Which types of cubic operator raise the lower bound

Example 1: dimethyl peroxide with its O2–O3–C4 angle at 165°, in the valence orbitals of 6-31G

Dimethyl peroxide (C₂H₆O₂, SMILES COOC, with its heavy atoms numbered from the left), with its O2–O3–C4 angle set to 165°. Its nuclei are fixed at these points, in Å:
C1 −0.337 0.368 −1.678
O2 0.685 0.184 −0.734
O3 0.134 0.002 0.566
C4 −0.272 −0.515 1.807
H5 −0.985 −0.511 −1.755
H6 −0.941 1.249 −1.443
H7 0.19 0.52 −2.619
H8 −0.77 0.321 2.296
H9 0.586 −0.838 2.402
H10 −0.974 −1.348 1.692
We keep 26 electrons in 22 localized RHF/6-31G valence orbitals, freeze 8 core electrons and leave out everything beyond the span of the intrinsic atomic orbitals (built on a minimal ANO-RCC basis). Filled in Hartree–Fock: 1 = σ(C1–O2), 2 = σ(C1–H5), 3 = σ(C1–H6), 4 = σ(C1–H7), 5 = sp(O2), 6 = p(O2), 7 = σ(O2–O3), 8 = sp(O3), 9 = p(O3), 10 = σ(O3–C4), 11 = σ(C4–H8), 12 = σ(C4–H9), 13 = σ(C4–H10). Empty: 14 = σ*(C1–O2), 15 = σ*(C1–H5), 16 = σ*(C1–H6), 17 = σ*(C1–H7), 18 = σ*(O2–O3), 19 = σ*(O3–C4), 20 = σ*(C4–H8), 21 = σ*(C4–H9), 22 = σ*(C4–H10).

H is the Hamiltonian in these orbitals, defined by its integrals rounded to doubles, and E₀ is its lowest singlet energy, in this finite basis and not the continuum. Energies are in millihartree, measured from the Hartree–Fock energy, rounded to −228.64346 hartree. Hartree–Fock means the solution that our iterations reach, which need not be the lowest. Bounds are proved, rounding errors included, and other numbers are only computed. The bounds are rounded outwards, and the windows between them come from the printed numbers, as do percentages. A solve can stop short of its optimum, usually by under 0.1 millihartree, so two solves of the same program can differ slightly.

A lower bound L comes from a semidefinite program that writes H − L as a sum of squares, plus terms that vanish at this electron number and spin. The P, Q and G conditions supply the squares O†O in which O is a sum of terms a_p a_q (P), of terms a†_p a†_q (Q), or of terms a†_p a_q and a constant (G). The T2′ condition supplies (C + u)†(C + u) + (C + v)(C + v)†, whose three-body parts cancel. Here C is a sum of cubic terms a†_p a_q a_r, and u and v are sums of single annihilators. We use the doublet part of T2′, in which C has spin ½ and is a sum of terms E_pq a_r, where E_pq = a†_p↑ a_q↑ + a†_p↓ a_q↓. The dual program minimizes the energy over one- and two-electron density matrices that give the vanishing terms a zero mean and no allowed square a negative one. No real state need have these relaxed density matrices. A square's mean is a quadratic form in its coefficients, so each condition says that this form's matrix has no negative eigenvalue. To write it, we normal-order the terms with respect to Hartree–Fock, and count distinct products of spin-orbital operators as orthonormal.

An upper bound comes from a trial state, for which we try two or more choices of orbitals and starting point, suggested by a rough solve with T2′, and keep the most promising. Apart from the bound, we compute the state's second-order perturbation correction, from a random sample of its terms if there are too many to sum.

A selected-CI trial state of about 1 million determinants in localized orbitals gives E₀ ≤ −226.7, and second-order perturbation theory would lower its energy by 0.41. P, Q and G give E₀ ≥ −301.7, so the window between the bounds is 75.0 wide.

The whole T2′ matrix has rows for 22³ = 10648 index triples pqr. It gives E₀ ≥ −229.3, a window of 2.6. We now build it up by type, with u and v ranging over all orbitals. We sort the orbitals into classes: n = 5, 6, 8, 9 (filled, on one atom); f = 1–4, 7, 10–13 (other filled); e = 14–22 (empty). A pattern such as e†ne stands for the terms a†_p a_q a_r with p in e, one of q and r in n and the other in e. Each round tries adding each of several patterns, and keeps the one that gains most per new triple. We stop after 11 rounds, or sooner if we have 94% of the whole matrix's gain or fewer than three candidates.

Before trying a change, we find the lowest and the fifth-lowest eigenvalue of the enlarged T2′ matrix at the present relaxed density matrices, in thousandths. A negative eigenvalue is a violation, and any above −0.05 is shown as 0.

We consider the patterns with a class for every index. A round's candidates are those that hold under 45% of all triples and would add something, counting as one any that would add the same triples. If that makes 20 or more, we cut them down to those that would add at least 10% to our triples, or at least 2% of all triples. If there are more than twelve candidates, we make a quick estimate of the lowest eigenvalue with each, and try the seven with the lowest ratio of that to (new triples)^0.6, and four others at random.

Round 1. We try 11 of the 18 candidates.
pattern | new triples | lowest eigenvalue | fifth
n†fe | 648 | −1.9 | −1.5
n†ee | 324 | 0 | 0
f†nn | 144 | 0 | 0
f†ff | 729 | −5.3 | −4.5
f†fe | 1458 | −7.5 | −7.0
f†ee | 729 | −14.9 | −8.2
e†nn | 144 | 0 | 0
e†ne | 648 | −2.3 | −1.0
e†ff | 729 | −11.2 | −6.7
e†fe | 1458 | −7.4 | −6.2
e†ee | 729 | −4.6 | −3.8
Gains (here and below, from the unrounded bounds), largest first: f†ee 16.2, e†fe 11.3, f†fe 9.9, e†ff 9.8, f†ff 0.93, e†ee 0.34, n†fe 0.20, e†ne 0.03, n†ee 0.00, f†nn 0.00, e†nn 0.00.
We add f†ee, which makes 729 triples and gives E₀ ≥ −285.5, a window of 58.8.

Round 2, with f†ee. We try 11 of the 17 candidates.
pattern | new triples | lowest eigenvalue | fifth
n†nn | 64 | −1.4 | −0.2
n†nf | 288 | −4.2 | −3.3
n†ne | 288 | −3.3 | −1.3
n†ff | 324 | −3.2 | −1.6
n†ee | 324 | −10.8 | −3.2
f†nf | 648 | −3.8 | −2.3
f†ff | 729 | −7.1 | −5.7
f†fe | 1458 | −6.9 | −5.4
e†nf | 648 | −0.1 | 0
e†fe | 1458 | −10.6 | −8.2
e†ee | 729 | −5.3 | −3.5
Gains, largest first: e†fe 16.4, n†ee 9.5, f†fe 6.8, e†ee 3.6, n†nf 3.5, f†ff 3.5, n†ne 1.7, n†ff 1.4, f†nf 0.81, n†nn 0.38, e†nf 0.06.
We add n†ee, which makes 1053 triples and gives E₀ ≥ −276.0, a window of 49.3.

Round 3, with f†ee and n†ee. We try 11 of the 16 candidates.
pattern | new triples | lowest eigenvalue | fifth
n†nn | 64 | −0.2 | −0.1
n†nf | 288 | −3.8 | −2.2
n†ne | 288 | −3.1 | −1.3
f†nn | 144 | −0.3 | −0.1
f†ff | 729 | −7.3 | −5.5
f†fe | 1458 | −7.5 | −5.9
e†nn | 144 | 0 | 0
e†ne | 648 | −4.6 | −2.5
e†ff | 729 | −2.2 | −0.5
e†fe | 1458 | −10.8 | −8.5
e†ee | 729 | −6.6 | −4.2
Gains, largest first: e†fe 15.0, f†fe 7.3, e†ee 5.1, f†ff 3.3, n†nf 2.1, e†ne 2.1, n†ne 2.0, e†ff 1.3, n†nn 0.13, f†nn 0.10, e†nn 0.02.
We add e†fe, which makes 2511 triples and gives E₀ ≥ −261.0, a window of 34.3.

Round 4, with f†ee, n†ee and e†fe. We try 11 of the 15 candidates.
pattern | new triples | lowest eigenvalue | fifth
n†nn | 64 | −0.5 | −0.1
n†nf | 288 | −3.3 | −2.1
n†ne | 288 | −1.9 | −0.8
f†nn | 144 | −0.5 | −0.2
f†nf | 648 | −3.2 | −1.4
f†ff | 729 | −3.4 | −1.6
e†nn | 144 | 0 | 0
e†nf | 648 | −0.6 | −0.5
e†ne | 648 | −3.2 | −1.6
e†ff | 729 | −3.7 | −2.5
e†ee | 729 | −4.3 | −1.9
Gains, largest first: e†ee 4.3, f†ff 3.9, e†ne 3.2, f†nf 2.5, n†nf 2.4, e†ff 2.2, n†ne 1.7, e†nf 1.2, f†nn 0.41, n†nn 0.23, e†nn 0.02.
We add n†nf, which makes 2799 triples and gives E₀ ≥ −258.5, a window of 31.8.

Round 5, with f†ee, n†ee, e†fe and n†nf. We try 11 of the 14 candidates.
pattern | new triples | lowest eigenvalue | fifth
n†nn | 64 | −0.6 | −0.1
n†ne | 288 | −1.8 | −0.6
n†fe | 648 | −1.9 | −1.1
f†nn | 144 | −0.4 | −0.1
f†nf | 648 | −1.6 | −0.9
f†ne | 648 | −1.6 | −1.0
f†ff | 729 | −3.3 | −1.9
f†fe | 1458 | −3.7 | −3.1
e†nf | 648 | −0.5 | −0.4
e†ff | 729 | −4.0 | −2.5
e†ee | 729 | −3.7 | −1.9
Gains, largest first: f†fe 6.2, e†ee 4.0, f†ff 3.6, e†ff 2.4, f†nf 2.0, n†fe 1.9, n†ne 1.7, f†ne 1.2, e†nf 1.0, f†nn 0.43, n†nn 0.23.
We add n†ne, which makes 3087 triples and gives E₀ ≥ −256.9, a window of 30.2.

Round 6, with f†ee, n†ee, e†fe, n†nf and n†ne. We try 11 of the 13 candidates.
pattern | new triples | lowest eigenvalue | fifth
n†nn | 64 | −0.8 | −0.1
n†ff | 324 | −0.7 | −0.4
n†fe | 648 | −1.6 | −1.1
f†nf | 648 | −1.5 | −0.7
f†ff | 729 | −3.1 | −1.7
f†fe | 1458 | −3.8 | −3.1
e†nn | 144 | −0.3 | 0
e†nf | 648 | −0.5 | −0.3
e†ne | 648 | −1.6 | −1.0
e†ff | 729 | −4.9 | −2.9
e†ee | 729 | −3.4 | −1.9
Gains, largest first: f†fe 8.0, e†ff 5.7, e†ee 3.9, f†ff 3.5, e†ne 2.5, f†nf 1.9, n†fe 1.6, e†nf 0.99, n†ff 0.88, n†nn 0.31, e†nn 0.17.
We add e†ff, which makes 3816 triples and gives E₀ ≥ −251.1, a window of 24.4.

Round 7, with f†ee, n†ee, e†fe, n†nf, n†ne and e†ff.
pattern | new triples | lowest eigenvalue | fifth
n†nn | 64 | −0.7 | −0.1
n†ff | 324 | −0.8 | −0.5
n†fe | 648 | −1.3 | −1.0
f†nn | 144 | −0.4 | −0.1
f†nf | 648 | −1.2 | −0.7
f†ne | 648 | −1.6 | −0.9
f†ff | 729 | −2.8 | −1.7
f†fe | 1458 | −3.0 | −2.6
e†nn | 144 | −1.0 | −0.2
e†nf | 648 | −2.6 | −1.4
e†ne | 648 | −1.3 | −0.8
e†ee | 729 | −2.5 | −1.2
Gains, largest first: f†fe 7.2, e†nf 5.5, f†ff 5.2, f†ne 3.8, e†ee 3.4, n†fe 2.4, e†ne 1.9, f†nf 1.5, e†nn 0.98, n†ff 0.88, f†nn 0.38, n†nn 0.31.
We add e†nf, which makes 4464 triples and gives E₀ ≥ −245.7, a window of 19.0.

Round 8, with f†ee, n†ee, e†fe, n†nf, n†ne, e†ff and e†nf.
pattern | new triples | lowest eigenvalue | fifth
n†nn | 64 | −0.8 | −0.2
n†ff | 324 | −0.8 | −0.5
n†fe | 648 | −1.1 | −0.8
f†nn | 144 | −0.4 | −0.1
f†nf | 648 | −0.8 | −0.6
f†ne | 648 | −1.2 | −0.7
f†ff | 729 | −2.5 | −1.8
f†fe | 1458 | −3.0 | −2.5
e†nn | 144 | −1.6 | −0.3
e†ne | 648 | −1.5 | −0.7
e†ee | 729 | −2.8 | −1.4
Gains, largest first: f†fe 5.8, f†ff 5.2, e†ee 2.4, e†nn 1.7, n†fe 1.7, f†ne 1.6, e†ne 1.4, f†nf 1.1, n†ff 0.74, n†nn 0.40, f†nn 0.38.
We add e†nn, which makes 4608 triples and gives E₀ ≥ −243.9, a window of 17.2.

Round 9, with f†ee, n†ee, e†fe, n†nf, n†ne, e†ff, e†nf and e†nn.
pattern | new triples | lowest eigenvalue | fifth
n†nn | 64 | −0.5 | −0.3
n†ff | 324 | −0.9 | −0.5
n†fe | 648 | −1.0 | −0.7
f†nn | 144 | −0.4 | −0.1
f†nf | 648 | −0.9 | −0.7
f†ne | 648 | −1.2 | −0.7
f†ff | 729 | −2.6 | −1.9
f†fe | 1458 | −3.1 | −2.4
e†ne | 648 | −1.5 | −0.7
e†ee | 729 | −3.8 | −1.5
Gains, largest first: f†fe 6.0, f†ff 5.7, e†ee 2.3, n†fe 1.5, e†ne 1.4, f†ne 1.2, f†nf 1.1, n†ff 0.75, f†nn 0.31, n†nn 0.26.
We add f†ff, which makes 5337 triples and gives E₀ ≥ −238.2, a window of 11.5.

Round 10, with f†ee, n†ee, e†fe, n†nf, n†ne, e†ff, e†nf, e†nn and f†ff.
pattern | new triples | lowest eigenvalue | fifth
n†nn | 64 | −0.4 | −0.1
n†ff | 324 | −0.7 | −0.4
n†fe | 648 | −1.0 | −0.7
f†nn | 144 | −0.4 | −0.1
f†nf | 648 | −0.8 | −0.5
f†ne | 648 | −1.1 | −0.6
f†fe | 1458 | −1.4 | −0.9
e†ne | 648 | −1.5 | −0.5
e†ee | 729 | −2.1 | −0.7
Gains, largest first: f†fe 2.9, e†ee 1.7, n†fe 1.6, f†nf 1.4, e†ne 1.4, f†ne 1.0, n†ff 0.58, f†nn 0.45, n†nn 0.34.
We add n†nn, which makes 5401 triples and gives E₀ ≥ −237.9, a window of 11.2.

Round 11, with f†ee, n†ee, e†fe, n†nf, n†ne, e†ff, e†nf, e†nn, f†ff and n†nn.
pattern | new triples | lowest eigenvalue | fifth
n†ff | 324 | −0.7 | −0.4
n†fe | 648 | −0.9 | −0.7
f†nn | 144 | −0.4 | −0.1
f†nf | 648 | −0.8 | −0.5
f†ne | 648 | −1.1 | −0.6
f†fe | 1458 | −1.4 | −0.9
e†ne | 648 | −1.4 | −0.4
e†ee | 729 | −1.9 | −0.6
Gains, largest first: f†fe 3.0, n†fe 1.6, e†ee 1.6, f†nf 1.4, e†ne 1.4, f†ne 1.1, n†ff 0.60, f†nn 0.46.
We add f†nn, which makes 5545 triples and gives E₀ ≥ −237.4, a window of 10.7.

So 52% of the triples gain 64.3 of the possible 72.4, or 89%.

Example 2: dioxirane with its C–H4 and C–H5 bonds stretched to 1.25 Å, in 6-31G

The definitions and methods carry over from above, with every symbol now referring to this example.

Dioxirane (CH₂O₂, SMILES C1OO1, with its heavy atoms numbered from the left), with its C–H4 and C–H5 bonds stretched from 1.09 to 1.25 Å. Its nuclei are fixed at these points, in Å:
C 0 0 0.721
O2 0 0.702 −0.444
O3 0 −0.702 −0.444
H4 −1.059 0 1.385
H5 1.059 0 1.385
We keep 18 electrons in 28 localized RHF/6-31G orbitals, and freeze 6 core electrons. Filled in Hartree–Fock: 1 = σ(C–O2), 2 = σ(C–O3), 3 = σ(C–H4), 4 = σ(C–H5), 5 = sp(O2), 6 = px(O2), 7 = σ(O2–O3), 8 = sp(O3), 9 = px(O3). Empty: 10 = σ*(C–O2), 11 = σ*(C–O3), 12 = σ*(C–H4), 13 = σ*(C–H5), 14 = σ*(O2–O3). Outer (empty, and beyond the valence shells): 15–18 = s, px, py, pz on C; 19–22 = s, px, py, pz on O2; 23–26 = s, px, py, pz on O3; 27 = s on H4; 28 = s on H5.

Energies are in millihartree, measured from the Hartree–Fock energy, rounded to −188.45665 hartree.

A selected-CI trial state of about 500,000 determinants in localized orbitals gives E₀ ≤ −364.1, and second-order perturbation theory would lower its energy by 6.1. P, Q and G give E₀ ≥ −472.4, so the window between the bounds is 108.3 wide.

The whole T2′ matrix has rows for 28³ = 21952 index triples pqr. It gives E₀ ≥ −374.8, a window of 10.7. We now build it up by type, with u and v ranging over all orbitals. We sort the orbitals into classes: n = 5, 6, 8, 9 (filled, on one atom); f = 1–4, 7 (other filled); e = 10–28 (empty).

We consider the patterns with a class for every index.

Round 1. We try 11 of the 18 candidates.
pattern | new triples | lowest eigenvalue | fifth
n†nf | 160 | 0 | 0
n†ff | 100 | 0 | 0
n†fe | 760 | −2.9 | −1.0
f†nn | 80 | 0 | 0
f†nf | 200 | −1.6 | 0
f†ff | 125 | −2.5 | 0
f†fe | 950 | −8.2 | −5.0
f†ee | 1805 | −19.4 | 0
e†ff | 475 | −8.1 | −0.6
e†fe | 3610 | −9.0 | −4.6
e†ee | 6859 | −3.9 | −1.8
Gains (here and below, from the unrounded bounds), largest first: f†ee 8.2, e†fe 7.9, f†fe 2.1, e†ff 1.4, e†ee 0.98, n†fe 0.04, f†ff 0.03, n†nf 0.00, n†ff 0.00, f†nn 0.00, f†nf 0.00.
We add f†ee, which makes 1805 triples and gives E₀ ≥ −464.2, a window of 100.1.

Round 2, with f†ee. We try 11 of the 17 candidates.
pattern | new triples | lowest eigenvalue | fifth
n†nn | 64 | −5.3 | −0.5
n†nf | 160 | −8.8 | −1.3
n†ff | 100 | −2.9 | −0.9
n†ee | 1444 | −15.0 | −10.1
f†nf | 200 | −5.7 | −1.8
f†ff | 125 | −9.6 | −3.0
f†fe | 950 | −7.2 | −3.6
e†nf | 760 | −0.4 | 0
e†ff | 475 | −0.6 | −0.1
e†fe | 3610 | −12.8 | −6.9
e†ee | 6859 | −5.3 | −3.3
Gains, largest first: n†ee 23.5, e†fe 15.5, n†nf 4.2, e†ee 4.2, f†ff 2.8, n†nn 2.5, f†fe 2.1, n†ff 0.93, f†nf 0.71, e†ff 0.09, e†nf 0.07.
We add n†nn, which makes 1869 triples and gives E₀ ≥ −461.7, a window of 97.6.

Round 3, with f†ee and n†nn. We try 11 of the 16 candidates.
pattern | new triples | lowest eigenvalue | fifth
n†nf | 160 | −9.0 | −2.4
n†ne | 608 | −2.6 | −1.8
n†ff | 100 | −2.6 | −0.7
n†fe | 760 | −3.0 | −2.0
n†ee | 1444 | −13.8 | −8.5
f†nn | 80 | −1.5 | −0.6
f†nf | 200 | −4.0 | −1.5
f†ff | 125 | −9.0 | −3.5
f†fe | 950 | −7.3 | −4.0
e†nn | 304 | −0.1 | 0
e†ne | 2888 | −7.3 | −5.3
Gains, largest first: n†ee 22.8, e†ne 10.6, n†nf 4.2, f†fe 3.1, f†ff 2.9, n†ne 1.5, n†ff 1.1, n†fe 1.1, f†nn 1.0, f†nf 0.61, e†nn 0.10.
We add n†nf, which makes 2029 triples and gives E₀ ≥ −457.5, a window of 93.4.

Round 4, with f†ee, n†nn and n†nf. We try 11 of the 15 candidates.
pattern | new triples | lowest eigenvalue | fifth
n†ne | 608 | −2.3 | −1.5
n†ff | 100 | −1.4 | −0.8
n†ee | 1444 | −13.3 | −7.2
f†nn | 80 | −1.2 | −0.6
f†nf | 200 | −2.1 | −1.0
f†ff | 125 | −8.1 | −2.7
f†fe | 950 | −8.0 | −3.7
e†nn | 304 | −0.1 | 0
e†nf | 760 | −0.8 | −0.1
e†fe | 3610 | −9.1 | −6.7
e†ee | 6859 | −5.4 | −3.2
Gains, largest first: n†ee 21.9, e†fe 17.2, e†ee 6.2, f†fe 3.5, f†ff 2.4, n†ne 1.6, n†ff 1.1, f†nn 1.1, f†nf 0.99, e†nf 0.32, e†nn 0.11.
We add f†ff, which makes 2154 triples and gives E₀ ≥ −455.1, a window of 91.0.

Round 5, with f†ee, n†nn, n†nf and f†ff. We try 11 of the 14 candidates.
pattern | new triples | lowest eigenvalue | fifth
n†ff | 100 | −1.2 | −0.8
n†ee | 1444 | −13.3 | −8.3
f†nn | 80 | −1.1 | −0.5
f†nf | 200 | −1.7 | −0.5
f†ne | 760 | −2.3 | −1.5
f†fe | 950 | −5.4 | −2.7
e†nf | 760 | −1.0 | −0.1
e†ne | 2888 | −6.8 | −5.2
e†ff | 475 | −2.1 | −0.6
e†fe | 3610 | −8.0 | −6.1
e†ee | 6859 | −4.2 | −2.9
Gains, largest first: n†ee 22.9, e†fe 16.0, e†ne 13.5, e†ee 6.3, f†fe 3.4, n†ff 1.3, f†nn 1.1, f†ne 1.1, f†nf 0.91, e†ff 0.59, e†nf 0.32.
We add n†ee, which makes 3598 triples and gives E₀ ≥ −432.2, a window of 68.1.

Round 6, with f†ee, n†nn, n†nf, f†ff and n†ee. We try 11 of the 13 candidates.
pattern | new triples | lowest eigenvalue | fifth
n†ne | 608 | −4.8 | −2.1
n†ff | 100 | −0.5 | −0.2
n†fe | 760 | −2.9 | −2.2
f†nn | 80 | −0.6 | −0.2
f†ne | 760 | −2.8 | −1.8
f†fe | 950 | −6.3 | −3.5
e†nn | 304 | −0.2 | −0.1
e†nf | 760 | −0.3 | −0.1
e†ne | 2888 | −4.2 | −3.1
e†ff | 475 | −2.1 | −0.5
e†fe | 3610 | −6.6 | −5.2
Gains, largest first: e†fe 10.2, e†ne 6.8, f†fe 5.1, n†ne 3.8, n†fe 2.8, f†ne 2.2, e†ff 0.69, f†nn 0.38, n†ff 0.27, e†nf 0.25, e†nn 0.13.
We add n†ne, which makes 4206 triples and gives E₀ ≥ −428.5, a window of 64.4.

Round 7, with f†ee, n†nn, n†nf, f†ff, n†ee and n†ne.
pattern | new triples | lowest eigenvalue | fifth
n†ff | 100 | −0.6 | −0.2
n†fe | 760 | −2.5 | −1.9
f†nn | 80 | −0.6 | −0.1
f†nf | 200 | −0.5 | −0.2
f†ne | 760 | −1.9 | −1.2
f†fe | 950 | −6.4 | −3.9
e†nn | 304 | −0.4 | −0.1
e†nf | 760 | −0.7 | −0.1
e†ne | 2888 | −3.4 | −3.0
e†ff | 475 | −4.0 | −0.5
e†fe | 3610 | −6.7 | −4.8
e†ee | 6859 | −6.3 | −3.6
Gains, largest first: e†ee 11.8, e†fe 10.0, e†ne 6.6, f†fe 5.6, n†fe 2.7, e†ff 1.2, f†ne 1.1, f†nf 0.71, e†nf 0.43, f†nn 0.35, n†ff 0.24, e†nn 0.18.
We add f†fe, which makes 5156 triples and gives E₀ ≥ −422.8, a window of 58.7.

Round 8, with f†ee, n†nn, n†nf, f†ff, n†ee, n†ne and f†fe.
pattern | new triples | lowest eigenvalue | fifth
n†ff | 100 | −0.4 | −0.2
n†fe | 760 | −2.2 | −1.3
f†nn | 80 | −0.4 | −0.2
f†nf | 200 | −0.4 | −0.2
f†ne | 760 | −3.0 | −1.6
e†nn | 304 | −1.3 | −0.5
e†nf | 760 | −1.7 | −0.5
e†ne | 2888 | −3.2 | −2.3
e†ff | 475 | −2.2 | −0.6
e†fe | 3610 | −5.4 | −4.0
e†ee | 6859 | −6.3 | −4.0
Gains, largest first: e†ee 15.3, e†fe 10.5, e†ne 6.1, n†fe 2.1, f†ne 1.8, e†ff 1.7, e†nf 0.97, e†nn 0.79, f†nf 0.55, f†nn 0.30, n†ff 0.19.
We add f†nn, which makes 5236 triples and gives E₀ ≥ −422.5, a window of 58.4.

Round 9, with f†ee, n†nn, n†nf, f†ff, n†ee, n†ne, f†fe and f†nn.
pattern | new triples | lowest eigenvalue | fifth
n†ff | 100 | −0.3 | −0.1
n†fe | 760 | −1.8 | −1.1
f†nf | 200 | −0.3 | −0.2
f†ne | 760 | −3.0 | −1.5
e†nn | 304 | −1.3 | −0.5
e†nf | 760 | −1.7 | −0.6
e†ne | 2888 | −3.2 | −2.4
e†ff | 475 | −2.2 | −0.7
e†fe | 3610 | −5.4 | −3.9
e†ee | 6859 | −6.2 | −3.9
Gains, largest first: e†ee 15.4, e†fe 10.7, e†ne 6.5, n†fe 2.0, f†ne 1.9, e†ff 1.8, e†nf 1.0, e†nn 0.82, f†nf 0.52, n†ff 0.17.
We add e†ff, which makes 5711 triples and gives E₀ ≥ −420.8, a window of 56.7.

Round 10, with f†ee, n†nn, n†nf, f†ff, n†ee, n†ne, f†fe, f†nn and e†ff.
pattern | new triples | lowest eigenvalue | fifth
n†ff | 100 | −0.4 | −0.1
n†fe | 760 | −1.6 | −1.2
f†nf | 200 | −0.3 | −0.2
f†ne | 760 | −2.9 | −1.3
e†nn | 304 | −1.5 | −0.6
e†nf | 760 | −2.3 | −1.1
e†ne | 2888 | −3.0 | −2.2
e†fe | 3610 | −4.8 | −4.1
e†ee | 6859 | −6.2 | −3.8
Gains, largest first: e†ee 16.2, e†fe 11.8, e†ne 6.7, e†nf 4.2, f†ne 2.8, n†fe 2.4, e†nn 1.7, f†nf 0.54, n†ff 0.22.
We add e†nn, which makes 6015 triples and gives E₀ ≥ −419.0, a window of 54.9.

Round 11, with f†ee, n†nn, n†nf, f†ff, n†ee, n†ne, f†fe, f†nn, e†ff and e†nn.
pattern | new triples | lowest eigenvalue | fifth
n†ff | 100 | −0.4 | −0.2
n†fe | 760 | −1.4 | −1.1
f†nf | 200 | −0.3 | −0.2
f†ne | 760 | −2.8 | −1.3
e†nf | 760 | −3.9 | −1.7
e†ne | 2888 | −2.8 | −2.1
e†fe | 3610 | −4.7 | −3.8
e†ee | 6859 | −6.0 | −4.1
Gains, largest first: e†ee 16.3, e†fe 11.9, e†nf 11.3, e†ne 6.7, f†ne 3.4, n†fe 2.7, f†nf 0.53, n†ff 0.24.
We add e†nf, which makes 6775 triples and gives E₀ ≥ −407.8, a window of 43.7.

So 31% of the triples gain 64.6 of the possible 97.6, or 66%.